Two qubits with ZZ coupling, and one mode with transverse coupling

With Pauli matrices X, Y, Z and an untruncated oscillator a, in units of a's quantum,
H = 0.5(Z₁ + Z₂) − 0.25Z₁Z₂ + a†a + 0.5(X₁ + X₂)(a + a†).
Bound the ground energy E from below, by sums of squares and by constraints on the ground state's moments.

Bounds are rounded outwards (lower ones down, upper ones up). Gaps and percentages come from the printed numbers, unless stated otherwise.

H is real and commutes with Z₁Z₂(−1)^(a†a) and the relabelling (2 → 1, 1 → 2). A Ritz state with up to 10 quanta gives E ≤ −1.54793374, which is S ≈ 0.298 below the uncoupled level at −1.250. Dropping the square A†A with A = 0.5(X₁ + X₂) + a leaves −0.5 + 0.5(Z₁ + Z₂) − 0.5X₁X₂ − 0.25Z₁Z₂, so E ≥ −1.8681, a gap of 1.1 S.

Any other squares A†A may be dropped too, if what remains acts on the qubits alone. Letting A combine a, a† and qubit operators of the same symmetry gives −1.5751, closing 92% of that gap. Further terms in A, the best pair first, with the runners-up in brackets:
X₁X₂a and X₁X₂a†: −1.5502, 99% closed (in their place, the pair with Z₁Z₂a would reach about −1.5572 and that with Y₁Y₂a −1.5607).

Pruned and rounded, such a certificate is H = R + Σ Qᵢⱼvᵢ†vⱼ, with Q positive semidefinite and given by its lower triangle:
v = (X₁ + X₂, X₁Z₂ + Z₁X₂, a, a†, X₁X₂a, X₁X₂a†),
Q = [0.275; 0.194, 0.167; 0.174, 0.083, 0.32; −0.109, −0.083, −0.085, 0.049; 0.273, 0.152, 0.076, −0.076, 0.484; 0.162, 0.152, 0.076, −0.076, 0.085, 0.147].
Expanding reproduces H's terms with oscillators, here up to adjoints and relabelling:
X₁a: 0.174 − 0.109 + 0.273 + 0.162 = 0.5
a†a: 0.32 + 0.049 + 0.484 + 0.147 = 1
iY₁a: 0.152 − 0.152 = 0
X₁Z₂a: 0.083 − 0.083 = 0
a²: −0.085 + 0.085 = 0
X₁X₂a²: 0.076 − 0.076 = 0
X₁X₂a†a: 2·0.076 − 2·0.076 = 0
What remains is R = −1.08 + 0.112(Z₁ + Z₂) − 0.398X₁X₂ − 0.334Y₁Y₂ − 0.25Z₁Z₂, whose lowest eigenvalue gives E ≥ −1.563. This short version closes 95% of the first gap.

Allowing every A that is linear in the oscillator is the same as minimizing ⟨H⟩ over moments of degree 2 with all ⟨A†A⟩ ≥ 0, and gives −1.54821. An eigenstate also has ⟨[H, O]⟩ = 0, which that optimum violates. For example, with shares from unrounded bounds:
[H, X₁a] = −0.5 − 0.5X₁X₂ − X₁a + iY₁a − 0.5iY₁Z₂a has the mean 0.0014. Imposed alone, it closes under 1% of what is left.
[H, X₁X₂a²] = −X₁a − X₂a − 2X₁X₂a² + i(X₁Y₂a² + Y₁X₂a²) has the mean −0.0036. Imposed alone, it closes under 1% of what is left.
[H, iY₁Z₂a] = 0.5(Y₁Y₂ − Z₁Z₂) − 0.5X₁a + X₁Z₂a − iY₁Z₂a + Y₁Y₂a² + Y₁Y₂a†a − Z₁Z₂a² − Z₁Z₂a†a has the mean 0.0014. Imposed alone, it closes under 1% of what is left.
A ground state has ⟨O†[H, O]⟩ ≥ 0 as well, since O cannot lower its energy. One case limits the fourth moment:
O = a²: ⟨X₁a†²a + X₂a†²a + 2a†²a²⟩ ≤ 0.

In the table O runs over the products whose commutator fits the degree, and ⟨Oᵢ†[H, Oⱼ]⟩ is a positive matrix.
constraints | moments | lower bound | gap/S | time
degree 2: squares | 19 | −1.54821 | 9.3e-4 | 10 ms
and [H, O] | 19 | −1.54811 | 5.9e-4 | 20 ms
and O†[H, O] | 19 | −1.54811 | 5.9e-4 | 50 ms
degree 4: squares alone | 44 | −1.54821 | 9.3e-4 | 30 ms
and O†[H, O] for O = a² | 44 | −1.547960 | 8.8e-5 | 30 ms
and [H, O] | 44 | −1.547948 | 4.8e-5 | 30 ms
and O†[H, O] | 44 | −1.54793413* | 1.3e-6 | 0.1 s
*Proved, but the solver was too inaccurate to tell whether these constraints give more.
Squares of degree 4 alone gain nothing, as their quartic terms cannot cancel. The solver's residuals are bounded with the ground state's ‖aᵏψ‖ ≤ 1, which follows from taking those powers for O. Maximizing ⟨H⟩ under the last row's constraints gives E ≤ −1.5479333 with no trial state.

With ⟨H⟩ held below the Ritz bound, the sixth row encloses these moments of the equal mixture of ground states:
moment | first row's optimum (uncertified) | proved
⟨Z₁⟩ | −0.796 | [−0.7961, −0.7960]
⟨Z₁Z₂⟩ | 0.701 | [0.7017, 0.7019]
⟨X₁a⟩ | −0.442 | [−0.4413, −0.4411]
⟨a²⟩ | 0.442 | [0.4411, 0.4413]
⟨a†a⟩ | 0.307 | [0.3059, 0.3061]